10 repelling beads joined by 15 springs

Classical beads a to j move in three dimensions. Each of the springs ab, af, ag, bc, bj, cd, ci, de, di, ef, ej, fg, gh, hi, hj has the energy r²/2, and each of the 45 pairs of beads adds 1/r², r being their distance. Springs can cross. Enclose the lowest energy E₀.

Bounds are rounded outwards (lower ones down, upper ones up), the best c down, and energies in other dimensions up. Unless stated otherwise, gaps come from the printed bounds.

For any w > 0, 1/r² ≥ m(w) − wr²/2 with m = √(2w), and equality at w = 2/r⁴. Giving each pair a weight w leaves Σ m(w) plus a quadratic form in the positions, with the matrix Ω = L − L(w), where L is the springs' graph Laplacian and L(w) that of the weights. So Ω ⪰ 0 proves E₀ ≥ Σ m(w).

Equal weights. The degrees are 3, 3, 3, 3, 3, 3, 3, 3, 3, 3, and det(λ − L) = λ(λ − 1)(λ − 2)³(λ − 4)²(λ − 5)³. Its lowest nonzero root, 1, must cover the eigenvalue 10w of L(w), so w = 0.1 and E₀ ≥ 20.12.

Paths. There are 15, 24, 6 pairs at graph distances D = 1, 2, 3. Try w = c/D⁴. By Cauchy–Schwarz a pair's r² is at most D times the sum of r² along a shortest path, so it loads each spring there by c/D³, shared equally among such paths. The loads, divided by c, are
ab bc de ef gh hi: 1 + 4/8 + 2/27 = 1.5741
bj ej hj: 1 + 4/8 = 1.5
af ag cd ci di fg: 1 + 2/8 + 1/27 = 1.287
Loads up to 1 keep Ω ⪰ 0, so c ≈ 0.6353. The unrounded c gives m ≈ 1.1272, 0.2818, 0.1252 and E₀ ≥ 24.42. Testing Ω directly allows c = 0.7342, for 26.25.

Free weights. E is convex in the Gram matrix of the beads, so its minimum in 9 dimensions is easy to find, and its unrounded distances give the best w, here rounded down.
pairs | D | r | w | m | r in 3D
ab bc de ef gh hi | 1 | 1.438 | 0.467 | 0.9664 | 1.50
af ag cd ci di fg | 1 | 1.293 | 0.716 | 1.1967 | 1.32
bj ej hj | 1 | 1.389 | 0.536 | 1.0354 | 1.26
ac df gi | 2 | 2.563 | 0.0463 | 0.3043 | 2.83
ae ah bd bf bg bi ce ch dh eg ei fh | 2 | 2.162 | 0.0914 | 0.4276 | 2.26
aj cj dj fj gj ij | 2 | 1.946 | 0.139 | 0.5273 | 1.61
be bh eh | 2 | 2.017 | 0.12 | 0.4899 | 2.17
ad ai cf cg dg fi | 3 | 2.871 | 0.0294 | 0.2425 | 3.12
Ω has the diagonal 0.674, 0.924, 0.674, 0.674, 0.924, 0.674, 0.674, 0.924, 0.674, 0.558, and exact elimination finds only the positive pivots 0.674, 0.503, 0.181, 0.482, 0.211, 0.02, 0.005, 0.009, 0.002. So E₀ ≥ 28.21. Weights of 14 digits (<0.01 s) give 28.23, and with the best of 150 descents in 3D,
28.23 ≤ E₀ ≤ 28.64.

Relative to the upper bound, the gap is 30% with equal weights, 15% with paths, 8.3% with the best c and 1.4% with free weights. The relaxed optimum spans 4 dimensions (numerically), with Σx² = 9.85, 3.70, 3.70, 1.58 along its principal axes. The trial has Σx² = 12.0, 4.11, 4.11. Of the gap, from unrounded values, 1.3% is the quadratic form Ω, and the tangents lose 98.7%, led by the rows of aj (58.4%), bj (15.7%) and ae (5.0%). The best energies found in 1D (48.50) and in 2D (31.90) obey the same bound.